Weighted clusters for the spin-1/2 Heisenberg model in a field on the triangular kagome lattice, J = (1, 0.2), h = 0.8

Spins 1/2 sit on the infinite triangular kagome lattice (a kagome lattice with a small triangle set into each triangle). Its 2D cell has nine sites (A1 to A3, B1 to B6), and B5(0,−1) is B5 shifted by (0,−1) cells. Each cell's 18 bonds form two symmetry classes:
class 1, J₁ = 1: A1–B1, A1–B3, A1–B5(0,−1), A1–B6(0,−1), A2–B1, A2–B2, A2–B4, A2–B5, A3–B2, A3–B3, A3–B4(−1,0), A3–B6(−1,0) (making a connected net)
class 2, J₂ = 0.2: B1–B2, B1–B3, B2–B3, B4–B5, B4–B6, B5–B6 (making triangles)
H = Σ J Sᵢ·Sⱼ − h Σ Sᶻᵢ counts each bond once, with h = 0.8 and ħ = 1. Bound the ground-state energy per site, e.

Bounds are rounded outwards (lower ones down, upper ones up), and the levels in the term-by-term sum down. Gaps and percentages come from the printed numbers.

Let c₁, c₂ be the means of ⟨S·S⟩ over each class and m(A), m(B) those of ⟨Sᶻ⟩ over each letter's sites. Then e = (4/3)c₁ + (2/15)c₂ − (4/15)m(A) − (8/15)m(B). Let each bond take the field 0.2 |J| from an A site and (1/3)|J| from a B site. One bond splits by its total Sᶻ, with levels −0.25 ± √(0.5² + (1/15)²), −1/60, 31/60 in class 1; −0.15, 0.05, −1/60, 7/60 in class 2. Term by term, e ≥ −(4/3) × 0.7545 − (2/3) × 0.15 = −1.1060.

Any state bounds e from above. These repeat a unit along the given cell vectors, perhaps with commuting or disjoint gates on top, so that interval arithmetic can evaluate them on the infinite lattice.
optimized unit | repeated by | e ≤
nine unentangled spins | (1,0) (0,1) | −0.4333
nine spins with 18 commuting gates exp(−iθSᶻSᶻ), one a bond, in local axes | (1,0) (0,1) | −0.5640
one 16-site and one 11-site cluster | (1,1) (1,−2) | −0.5514
one 16-site and one 11-site cluster joined by five 4-site and one 3-site gate | (1,1) (1,−2) | −0.5785

For Anderson's cluster bound, spread one cell's total couplings, 12 for c₁, 1.2 for c₂, −2.4 for m(A) and −4.8 for m(B), over the matching terms in a cluster, to make an operator W. Averaged over its symmetry copies, ⟨W⟩ = 9e in the ground state, so e ≥ λ/9 for its lowest eigenvalue λ. The weights can be tuned, and other terms added with weights that cancel over equivalent places, since neither changes that average. These are six of 50 clusters tried with tuned weights, each the best trade-off of bound and simplicity in its size range, except II, picked as a weaker contrast:
I, A1 with its four neighbours: A1, B1, B3, B5(0,−1), B6(0,−1)
II, a class-2 triangle with its three neighbours: B1, B2, B3, A1, A2, A3
III, a triangle with four of its five neighbours: A2, B1, B2, B4, B5, A1, A3
IV, A1 with its four neighbours and four further sites: A1, B1, B3, B5(0,−1), B6(0,−1), A2, A3, A2(0,−1), A3(1,−1)
V, a class-2 triangle with its three neighbours and six further sites: B1, B2, B3, A1, A2, A3, B4, B5, B4(−1,0), B5(0,−1), B6(−1,0), B6(0,−1)
VI, B1 with its four neighbours and nine further sites: B1, B2, B3, A3, A1, A2, B4, B6(0,−1), B5, B5(0,−1), B4(−1,0), B6(−1,0), A1(0,1), A2(0,−1)

The table has certified lower bounds on e, with the number of free weights in brackets. The gap is from a row's best bound to the best trial state's energy, relative to that energy's magnitude, 0.5785.
cluster | sites | bonds by class | equal weights | tuned weights | added pair terms | added three-site terms | gap | seconds
I | 5 | 4+2 | −0.6305 | none free | none free | none free | 9.0% | <0.1
II | 6 | 6+3 | −0.6424 | none free | none free | none free | 11% | <0.1
III | 7 | 6+2 | −0.6697 | −0.5935 (5) | −0.5926 (13) | −0.5923 (28) | 2.4% | 0.4
IV | 9 | 8+2 | −0.6498 | −0.5873 (2) | −0.5851 (6) | −0.5849 (12) | 1.1% | 1
V | 12 | 12+6 | −0.6106 | −0.5841 (3) | −0.5840 (7) | −0.5838 (16) | 0.92% | 3
VI | 14 | 14+6 | −0.6303 | −0.5836 (15) | −0.5831 (73) | not run | 0.80% | 50
On VI, tuned weights close 90% of the gap from −0.6303 and added pair terms 0.97%. The 5 sites of I beat the 6 of II by 0.0119.

Number the sites of V from 1 to 12. Each row's terms share its weight evenly.
for | terms | equal weight | mean in a ground state of that W | tuned weight
c₁ | 1–4, 1–5, 2–5, 2–6, 3–4, 3–6 | 6 | −0.335 | 8.7
c₁ | 4–10, 4–12, 5–7, 5–8, 6–9, 6–11 | 6 | −0.396 | 3.3
c₂ | 1–2, 1–3, 2–3 | 0.6 | 0.212 | 0.5
c₂ | 7–8, 9–11, 10–12 | 0.6 | 0.250 | 0.7
m(A) | 4, 5, 6 | −2.4 | −0.261 | −2.4
m(B) | 1, 2, 3 | −1.6 | 0.402 | −5.2
m(B) | 7, 8, 9, 10, 11, 12 | −3.2 | 0.429 | 0.4
Equal weights let c₁ be −0.396 on 4–10 but −0.335 on the equivalent 1–4. Tuning gives these two terms the weights 0.55 and 1.5, and both means become −0.358 in a mixture of the tuned W's lowest states. For total Sᶻ = 1, 2, 3, 4, 5, W's lowest levels are −5.2344, −5.2577, −5.2586, −4.1831, −2.4483, and no other sector goes below the least of them. With these rounded weights, interval Cholesky factorization proves W ≥ −5.2586, so e ≥ −0.5843. The table's −0.5841 comes from a separate certificate, with the weights tuned to seven decimals.

The best lower bound is the table's entry for VI with added pair terms, whose certificate isn't printed. So −0.5831 ≤ e ≤ −0.5785, which is 0.1452 to 0.1498 below the unentangled state's −0.4333. Diagonalizing 9 sites with periods (1,0) (0,1) gives an uncertified −0.5914, which the lower bound rules out for the infinite lattice.
uncertified mean | optimum of cluster VI | best trial state | difference × coefficient in e
c₁ | −0.3585 | −0.3552 | 0.0044
c₂ | 0.2148 | 0.2129 | −0.0003
m(A) | −0.2964 | −0.3281 | 0.0085
m(B) | 0.3988 | 0.4141 | −0.0082
The last column adds up to 0.0044, which differs from cluster VI's gap of 0.0046 owing to rounding.

Retuning cluster V, without added terms, at other values of h gives these bounds, beside its uncertified means:
h | e ≥ | c₁ | c₂ | m(A) | m(B)
0.2 | −0.4837 | −0.36 | 0.22 | −0.29 | 0.39
0.4 | −0.5168 | −0.36 | 0.22 | −0.30 | 0.40
0.6 | −0.5503 | −0.36 | 0.22 | −0.29 | 0.40
1 | −0.6183 | −0.36 | 0.21 | −0.28 | 0.40
1.2 | −0.6531 | −0.35 | 0.21 | −0.26 | 0.40
1.6 | −0.7273 | −0.33 | 0.21 | −0.18 | 0.38
Used as a trial state at another h, the original ground state has energy e + (−(1/3)m(A) − (2/3)m(B))(h − 0.8), which can't be below that row's bound. Since e ≤ −0.5785, h = 1.6 gives (1/3)m(A) + (2/3)m(B) ≤ (−0.7273 + 0.5785)/(−0.8) ≤ 0.186 and h = 0.2 gives (1/3)m(A) + (2/3)m(B) ≥ (−0.4837 + 0.5785)/0.6 ≥ 0.158.